Two-electron density-matrix bounds for thioformamide (H₂NCHS), (10e, 9o)

The model geometry is planar Cs, with these bond lengths in Å: C–N 1.34; C–S 1.64; N–H1 1.01; N–H2 1.01; C–H3 1.10. Angles: S–C–N 126°, H1–N–C 122°, H2–N–C 119°, H3–C–N 112°. Dihedral: H1–N–C–S 180°. H is the Coulomb Hamiltonian of 10 electrons in the 9 natural orbitals of a ¹A′ CASSCF/cc-pVDZ solution, with 11 inner orbitals (10 a′, 1 a″) kept full. This finite model is defined by its integrals in double precision, and its lower bounds say nothing about the continuum.

Orbitals (Cs labels; main atomic weights):
1 (a″): π(C–S); S 3p 71%, C 2p 28%
2 (a′): σ(C–N, N–H); N 2s 59%, C 2p 18%
3 (a′): σ(C–N, N–H1); N 2p 58%, H1 1s 15%
4 (a′): σ(N–H); N 2p 61%, H2 1s 22%
5 (a″): mixed π; N 2p 82%, C 2p 11%
6 (a″): π*(C–N, C–S); C 2p 42%, N 2p 15%, non-valence 29%
7 (a′): σ*(N–H); H1 1s 32%, H2 1s 24%, N 2p 19%
8 (a′): σ*(N–H); N 2p 33%, H2 1s 31%, H1 1s 25%
9 (a′): σ*(C–N); C 2p 32%, N 2s 22%, C 2s 19%

The determinant Φ with occupations |222220000⟩ lies at −491.5938 hartree. E is H's lowest singlet eigenvalue, in millihartree (mEh) from there, and −E will be called the correlation energy. How closely does each positivity condition bound E, and what does it forbid?

Energy bounds are rounded outwards (lower ones down, upper ones up). The gaps and percentages that follow come from the printed numbers, and are rounded down where marked ≥.

⟨H⟩ is linear in the one- and two-electron density matrices (the moments), so its minimum under conditions that every state obeys is a lower bound, here certified in interval arithmetic. The minimizing moments are called the optimum. With annihilators a, occupations n = a†a and their total N, ⟨B†B⟩ ≥ 0 for any linear combination B of monomials aa (D), a†a† (Q) or a†a (G). For aaa (T1) or a†aa (T2), the three-electron terms cancel in ⟨B†B + BB†⟩ ≥ 0. The moments are spin-invariant, and obey the sum rules ⟨X(N − 10)⟩ = ⟨XS_z⟩ = 0 for X = 1 or a†a. So the 10 electrons form 15 singlet and 30 triplet pairs, and the 8 holes 10 and 18. The 918 distinct moments fill blocks of these sizes.
operators | A′ | A″
D, Q, spin 0 | 27 | 18
D, Q, spin 1 | 18 | 18
G, spin 0 | 45 | 36
G, spin 1 | 45 | 36
T1, spin 1/2 | 124 | 116
T1, spin 3/2 | 38 | 46
T2, spin 1/2 | 378 | 351
T2, spin 3/2 | 162 | 162

H couples Φ by V = 140 mEh to a function with occupations |222202000⟩ that lies Δ = 1251 above it, so those two alone reach about Δ/2 − √(V² + Δ²/4) = −15. Full CI (2,688 ¹A′ functions) gives a state Ψ with the leading weights |222220000⟩ 0.954, |222202000⟩ 0.0074, |222111010⟩ 0.0039, |221120110⟩ 0.0039, |212211001⟩ 0.0034, |222020020⟩ 0.0034 and occupations 1.998, 1.984, 1.978, 1.978, 1.968, 0.034, 0.021, 0.021, 0.019. Ψ proves E ≤ −113.245 and is numerically exact, so a lower bound's gap to that is its own slack. Among cheaper upper bounds, CISD (123 functions) gives −107.6, CISDT (545 functions) gives −108.0 and CISDTQ (1,401 functions) gives −113.117.

In the ladder, Pauli caps each spin orbital at one electron. An eigenvalue is the least value of a condition's mean square over B with coefficients of norm 1, and the last column has those below −10⁻⁵ of the next two conditions, at each optimum.
conditions | E ≥ | gap | gap over −E | seconds | eigenvalues
D | −6511 | 6397.755 | 5649% | 0.3 | Q −3.7, G −19
D+Pauli | −4706 | 4592.755 | 4056% | 0.3 | Q −1.0, G −6.5
DQ | −788 | 674.755 | 596% | 0.5 | G −1.5, T1 −0.23
DG | −135.2 | 21.955 | 19% | 0.6 | Q −0.027, T1 −0.023
DQG | −126.94 | 13.695 | 12% | 0.8 | T1 −0.0067, T2 −0.010
DQG+T1 | −118.04 | 4.795 | 4.2% | 1.4 | T2 −0.0019
DQG+T2 | −113.646 | 0.401 | 0.35% | 12 | –
DQG+T1+T2 | −113.646 | 0.401 | 0.35% | 14 | –

D alone lets orbital 2 [σ(C–N, N–H)] hold 4.52 electrons, and Pauli closes 28% of the D gap.

The D+Pauli optimum violates Q, for example on orbital 1 [π(C–S)]. For B = a†₁↑a†₁↓, B†B = (1−n₁↑)(1−n₁↓) = 1 − n₁↑ − n₁↓ + n₁↑n₁↓ has the mean 0.001 in Ψ, but −0.996 in that optimum. In all, Q closes 85% of the D+Pauli gap. Imposing this inequality alone gives E ≥ −4268, or 11% of the gain from Q.

The DQ optimum violates G, for example on orbitals 2 [σ(C–N, N–H)] and 4 [σ(N–H)]. Take B₁ = a†₄↓a₂↓ and B₂ = a†₂↑a₄↑.
rounded mean of | Ψ | DQ
B₁†B₁ = n₂↓(1−n₄↓) = n₂↓ − n₂↓n₄↓ | 0.011 | −0.014
B₂†B₂ = (1−n₂↑)n₄↑ = n₄↑ − n₂↑n₄↑ | 0.007 | −0.014
B₁†B₂ = a†₂↓a₄↓a†₂↑a₄↑ = a†₂↑a†₂↓a₄↓a₄↑ | 0.002 | −0.053
The last column's −0.014 for B₁ is already impossible, and the cross term makes it worse. For B = B₁ + B₂, ⟨B†B⟩ = −0.014 − 0.014 − 2×0.053 = −0.134, against 0.022 in Ψ. In all, G closes 98% of the DQ gap. Imposing this 2×2 block alone gives E ≥ −784, or 0.6% of the gain from G. All of G on these 2 orbitals gives E ≥ −783, or 0.8% of that gain.

The DG optimum violates Q, for example on orbitals 1 [π(C–S)] and 6 [π*(C–N, C–S)]. Take B₁ = a†₆↑a†₆↓ and B₂ = a†₁↑a†₁↓.
rounded mean of | Ψ | DG
B₁†B₁ = (1−n₆↑)(1−n₆↓) = 1 − n₆↑ − n₆↓ + n₆↑n₆↓ | 0.976 | 0.976
B₂†B₂ = (1−n₁↑)(1−n₁↓) = 1 − n₁↑ − n₁↓ + n₁↑n₁↓ | 0.001 | 0.002
B₁†B₂ = a₆↓a₆↑a†₁↑a†₁↓ = a†₁↑a†₁↓a₆↓a₆↑ | −0.030 | −0.073
In the last column the cross term's size exceeds the Cauchy–Schwarz limit √(0.976×0.002) = 0.044. For B = B₁ + 9B₂, ⟨B†B⟩ = 0.976 + 81×0.002 − 18×0.073 = −0.176, against 0.517 in Ψ. In all, Q closes 38% of the DG gap. Imposing this 2×2 block alone gives E ≥ −134.6, or 7.3% of the gain from Q. All of Q on these 2 orbitals gives E ≥ −134.0, or 15% of that gain.

The DQG optimum violates T1, for example on orbitals 2 [σ(C–N, N–H)], 4 [σ(N–H)] and 8 [σ*(N–H)]. Take B₁ = a₄↑a₂↓a₂↑ and B₂ = a₈↓a₈↑a₄↑ (braces are anticommutators).
rounded mean of | Ψ | DQG
{B₁†, B₁} = n₂↑n₂↓n₄↑ + (1−n₂↑)(1−n₂↓)(1−n₄↑) = 1 − n₂↑ − n₂↓ − n₄↑ + n₂↑n₂↓ + n₂↑n₄↑ + n₂↓n₄↑ | 0.9770 | 0.9817
{B₂†, B₂} = n₄↑n₈↑n₈↓ + (1−n₄↑)(1−n₈↑)(1−n₈↓) | 0.0018 | 0.0011
{B₁†, B₂} = [n₄↑ + (1−n₄↑)]a†₂↑a†₂↓a₈↓a₈↑ = a†₂↑a†₂↓a₈↓a₈↑ | −0.0155 | −0.0510
In the last column the cross term's size exceeds the Cauchy–Schwarz limit √(0.9817×0.0011) = 0.0329. For B = B₁ + 13B₂, ⟨B†B + BB†⟩ = 0.9817 + 169×0.0011 − 26×0.0510 = −0.1584, against 0.8782 in Ψ. In all, T1 closes 65% of the DQG gap. Imposing this 2×2 block alone gives E ≥ −126.87, or 0.8% of the gain from T1. All of T1 on these 3 orbitals gives E ≥ −126.84, or 1.1% of that gain.

The DQG optimum violates T2, for example on orbitals 4 [σ(N–H)] and 7, 8 [σ*(N–H)]. Take B₁ = a†₄↓a₈↑a₇↑ and B₂ = a†₇↓a₈↑a₄↑.
rounded mean of | Ψ | DQG
{B₁†, B₁} = (1−n₄↓)n₇↑n₈↑ + n₄↓(1−n₇↑)(1−n₈↑) = n₄↓ − n₄↓n₇↑ − n₄↓n₈↑ + n₇↑n₈↑ | 0.9763 | 0.9794
{B₂†, B₂} = n₄↑(1−n₇↓)n₈↑ + (1−n₄↑)n₇↓(1−n₈↑) | 0.0020 | 0.0009
{B₁†, B₂} = −[n₈↑ + (1−n₈↑)]a†₇↑a†₇↓a₄↓a₄↑ = −a†₇↑a†₇↓a₄↓a₄↑ | 0.0303 | 0.0417
In the last column the cross term's size exceeds the Cauchy–Schwarz limit √(0.9794×0.0009) = 0.0297. For B = B₁ − 17B₂, ⟨B†B + BB†⟩ = 0.9794 + 289×0.0009 − 34×0.0417 = −0.1783, against 0.5241 in Ψ. In all, T2 closes 97% of the DQG gap. Imposing this 2×2 block alone gives E ≥ −126.91, or 0.2% of the gain from T2. All of T2 on these 3 orbitals gives E ≥ −126.91, or 0.2% of that gain.

The DQG+T1 optimum violates T2, for example on orbitals 1 [π(C–S)], 4 [σ(N–H)] and 6 [π*(C–N, C–S)]. Take B₁ = a†₄↑a₆↑a₁↑ and B₂ = a†₄↓a₆↓a₁↑.
rounded mean of | Ψ | DQG+T1
{B₁†, B₁} = n₁↑(1−n₄↑)n₆↑ + (1−n₁↑)n₄↑(1−n₆↑) = n₄↑ − n₁↑n₄↑ + n₁↑n₆↑ − n₄↑n₆↑ | 0.00105 | 0.00094
{B₂†, B₂} = n₁↑(1−n₄↓)n₆↓ + (1−n₁↑)n₄↓(1−n₆↓) | 0.00124 | 0.00092
{B₁†, B₂} = −[n₁↑ + (1−n₁↑)]a†₄↓a†₆↑a₆↓a₄↑ = −a†₄↓a†₆↑a₆↓a₄↑ | −0.00059 | −0.00102
In the last column the cross term's size exceeds the Cauchy–Schwarz limit √(0.00094×0.00092) = 0.00093. For B = B₁ + B₂, ⟨B†B + BB†⟩ = 0.00094 + 0.00092 − 2×0.00102 = −0.00018, against 0.00111 in Ψ. In all, T2 closes 92% of the DQG+T1 gap. Imposing this 2×2 block alone gains next to nothing. All of T2 on these 3 orbitals gains next to nothing.

The optima's moments, here and above, are uncertified. In this selection, n with no arrow counts both spins, and S is an orbital's spin.
rounded mean of | Ψ | DQG+T1+T2 | DQG+T1 | DQG | DQ
n₁ | 1.998 | 1.997 | 1.996 | 1.996 | 1.985
n₂ | 1.984 | 1.984 | 1.984 | 1.980 | 1.816
n₃ | 1.978 | 1.978 | 1.977 | 1.975 | 1.815
n₄ | 1.978 | 1.977 | 1.976 | 1.975 | 1.815
n₅ | 1.968 | 1.967 | 1.965 | 1.963 | 1.816
n₆ | 0.034 | 0.034 | 0.035 | 0.040 | 0.190
n₇ | 0.021 | 0.021 | 0.023 | 0.024 | 0.187
n₈ | 0.021 | 0.021 | 0.022 | 0.025 | 0.190
n₉ | 0.019 | 0.020 | 0.022 | 0.022 | 0.185
a†₆↑a†₆↓a₅↓a₅↑ | −0.087 | −0.088 | −0.088 | −0.094 | −0.304
a†₈↑a†₈↓a₄↓a₄↑ | −0.059 | −0.060 | −0.061 | −0.067 | −0.308
a†₇↑a†₇↓a₃↓a₃↑ | −0.044 | −0.044 | −0.048 | −0.045 | −0.168
S₅·S₆ | −0.009 | −0.008 | −0.008 | −0.008 | −0.002
S₄·S₈ | −0.006 | −0.006 | −0.006 | −0.005 | −0.004

So −113.646 ≤ E ≤ −113.245. CISD provably holds at least 107.6/126.94 ≥ 84.7% of the correlation energy by DQG, and 107.6/113.646 ≥ 94.6% by DQG+T1+T2.